5 + 2 unequal charges on the sphere S² with the Coulomb repulsion 1/r

7 classical particles lie on the unit sphere in ℝ³: 5 of kind A with charge q = 1 and 2 of kind B with charge q = 2. A pair at chord distance r has the energy qq′ times 1/r. Enclose the lowest total energy E₀.

Bounds are rounded outwards (lower ones down, upper ones up). Gaps come from the printed bounds.

With t = x·y = 1 − r²/2, two unit charges have f(t) = 1/(2 − 2t)^(1/2). The zonal polynomials of S² are P₁ = t, P₂ = (3t² − 1)/2, P₃ = (5t³ − 3t)/2, P₄ = (35t⁴ − 30t² + 3)/8, … By the addition theorem, Σ_ij z_i z_j P_k(t_ij) ≥ 0 for any weights z.

First take z = q. Then any h = Σ c_k P_k ≤ f with c₁, c₂, … ≥ 0 gives E₀ ≥ [81c₀ − 13h(1)]/2, as Σq = 9 and Σq² = 13. That is the Delsarte–Yudin problem for M = 81/13 ≈ 6.231 equal particles. If their low multipoles vanished, a particle's partners would have Σ t^j = M⟨t^j⟩ − 1, with the uniform average ⟨t^j⟩, that is −1, 1.0769, −1, 0.2462, … The best h of degree m touches f at the nodes t of their Gauss or Radau rule, with weights w, and proves 6.5 Σ w f. The table uses the unrounded t and w.
m | t (w) | f(t) | lower bound
1 | −0.191 (5.23) | 0.6479 | 22.028
2 | −1 (1.08), 0.018 (4.16) | 0.5000, 0.7136 | 22.769
3 | −0.933 (1.23), 0.037 (4) | 0.5085, 0.7205 | 22.803

A single h touches f at the same t for all pairs, whatever their charges. Instead give pairs of the kinds a and b their own h_ab = c_ab + Σ G_k[a, b] P_k ≤ f. If the matrices G_k are positive semidefinite, each multipole term T_k = ½ Σ_ij q_i q_j G_k[a_i, a_j] P_k(t_ij) is nonnegative, and E is a constant plus Σ_pairs qq′(f − h_ab) + Σ T_k. A certificate of degree 3, checked in interval arithmetic, is
h_AA = 0.80617 + 0.4654 P₁ + 0.2128 P₂ + 0.0601 P₃
h_AB = 0.77439 + 0.3866 P₁ + 0.1346 P₂ + 0.0224 P₃
h_BB = 0.74439 + 0.3212 P₁ + 0.0852 P₂ + 0.0084 P₃
The G_k pass an exact positivity test, with determinants 2.7×10⁻⁵, 1.3×10⁻⁵, 3.1×10⁻⁶. The constant is qq′c_ab for each pair, less ½q² Σ_k G_k[a, a] for each particle:
E₀ ≥ 10 × 0.80617 + 20 × 0.77439 + 4 × 0.74439 − 2.5 × 0.7383 − 4 × 0.4148 = 23.02211.

Semidefinite programs give the best certificates. The middle columns are the dual optimum's nearest shell with at least 0.05 partners, as t (partners), and are uncertified.
degree | A around A | A around B | B around B | lower bound | seconds
1 | −0.074 (4) | −0.211 (5) | −0.367 (1) | 22.092 | 0.06
2 | 0.203 (3.16) | −0.022 (3.9) | −0.301 (1) | 22.900 | 0.07
3 | 0.309 (2.27) | −0.004 (4.46) | −0.316 (0.5) | 23.0230 | 0.1
4 | 0.309 (2) | 0 (5) | −1 (1) | 23.02404 | 0.2

The best of 800 numerical descents (point group D5h) has its nearest pairs in these ranges (up to four in a row).
pairs | t (partners) | energy of all such pairs
A around A | 0.31 (2), −0.81 (2) | 6.88191
A around B | 0 (5) | 14.14214
B around B | −1 (1) | 2.00000
So 23.02404 ≤ E₀ ≤ 23.02405. Relative to the correlation energy (the 10.98 saved over random positions), the gap is 2.0% with a single h of degree 3, and with matrices 8.5% at degree 1, 1.1% at 2, 0.0096% at 3 and under 0.0001% at 4.